Barta's rule for the spin-1/2 XXZ model on a strip of three triangles

The bonds ⟨ij⟩ are 1–2, 1–3, 2–3, 2–4, 3–4, 3–5, 4–5. H = Σ J [SᵢˣSⱼˣ + SᵢʸSⱼʸ + Δ SᵢᶻSⱼᶻ], in the sector whose total Sᶻ is N below its maximum. Does Barta's rule, that E₀ ≥ min Hψ/ψ for positive ψ, apply to the lowest level E₀ of the sector named? Enclose that level.
  (a) N = 2; J = 4 on 1–2, 4–5 and 8 elsewhere; Δ = 1; odd under the site swap (1 5)(2 4)
  (b) N = 2; J = 4 on 1–2, 2–4, 4–5 and 8 elsewhere; Δ = 4; odd under the site swap (1 5)(2 4)

Bounds are rounded outwards (lower ones down, upper ones up). Percentages come from the rounded numbers as printed.

(a) The amplitudes (with their weights) are ψ₁ on ↓↓↑↑↑ (2), ψ₂ on ↓↑↓↑↑ (2), ψ₃ on ↓↑↑↓↑ (2), ψ₄ on ↑↓↓↑↑ (2). Configurations unrelated to these vanish in this sector. The weight w counts the configurations that share an amplitude, up to a sign. H is symmetric for the squared norm Σ wψ², and ⟨H⟩ = Σ wψ(Hψ)/Σ wψ². Now
  (Hψ)₁ = 4ψ₂ + 4ψ₃ + 4ψ₄
  (Hψ)₂ = 4ψ₁ − 2ψ₂ + 4ψ₃ + 2ψ₄
  (Hψ)₃ = 4ψ₁ + 4ψ₂ − 4ψ₃ − 4ψ₄
  (Hψ)₄ = 4ψ₁ + 2ψ₂ − 4ψ₃ − 10ψ₄
The rule needs every off-diagonal element of H to be negative or zero. Around ψ₂ → ψ₁ → ψ₃ → ψ₂ the elements are 4, 4, 4. An odd number are positive, and changing the signs of amplitudes keeps the elements' product. So they cannot all be made negative, and the rule does not apply.

For an upper bound, ψ = (−3, −2, 5, 8) has Hψ = (44, 28, −72, −116) and ⟨H⟩ = (−264 − 112 − 720 − 1856)/(18 + 8 + 50 + 128) = −246/17 ≤ −14.4705. Yet (3, 3, 1, 1) goes to (20, 12, 16, 4), from which the rule would give the false E₀ ≥ 4.

Making every off-diagonal element negative can only lower E₀, as replacing ψ by |ψ| shows, and then the rule holds. That matrix maps (4, 4, 5, 7) to (−64, −58, −80, −114), so E₀ ≥ −114/7 ≥ −16.2858. Completing squares keeps the signs:
  ⟨ψ|H + 44/3|ψ⟩ = (4/21)(6ψ₁ + 3ψ₂ − 6ψ₃ + 7ψ₄)² + (16/651)(6ψ₁ + 31ψ₂ + 15ψ₃)² + (1/1209)(147ψ₁ + 104ψ₃)² + (145/39)ψ₁² ≥ 0,
so E₀ ≥ −44/3.

Hence −14.6667 ≤ E₀ ≤ −14.4705, a gap of 2.3% of the trial energy's depth below the best unsymmetrized configuration (at −6). Numerically (uncertified) E₀ ≈ −14.4721, so the lower bound has over 99% of the slack.

(b) Now
  (Hψ)₁ = 4ψ₁ + 4ψ₂ + 2ψ₃ + 4ψ₄
  (Hψ)₂ = 4ψ₁ − 12ψ₂ + 4ψ₃ + 2ψ₄
  (Hψ)₃ = 2ψ₁ + 4ψ₂ − 12ψ₃ − 4ψ₄
  (Hψ)₄ = 4ψ₁ + 2ψ₂ − 4ψ₃ − 22ψ₄
Around ψ₂ → ψ₁ → ψ₃ → ψ₂ the elements are 4, 2, 4, so again the rule does not apply.

For an upper bound, ψ = (−1, −2, 3, 7) has Hψ = (22, 46, −74, −174) and ⟨H⟩ = (−44 − 184 − 444 − 2436)/(2 + 8 + 18 + 98) = −74/3 ≤ −24.6666. Yet (3, 3, 1, 1) goes to (30, −18, 2, −8), from which the rule would give the false E₀ ≥ −8.

With its off-diagonal elements made negative, H maps (3, 4, 5, 11) to (−58, −102, −126, −282), so E₀ ≥ −282/11 ≥ −25.6364. Better,
  ⟨ψ|H + 25|ψ⟩ = (2/3)(4ψ₁ + 2ψ₂ − 4ψ₃ + 3ψ₄)² + (2/69)(22ψ₁ + 20ψ₂ + 23ψ₃)² + (2/3105)(−116ψ₁ + 135ψ₂)² + (3326/135)ψ₁² ≥ 0,
so E₀ ≥ −25.

Hence −25 ≤ E₀ ≤ −24.6666, a gap of 7.1% of the trial energy's depth below the best unsymmetrized configuration (at −20). Numerically E₀ ≈ −24.6843, so the lower bound has 95% of the slack.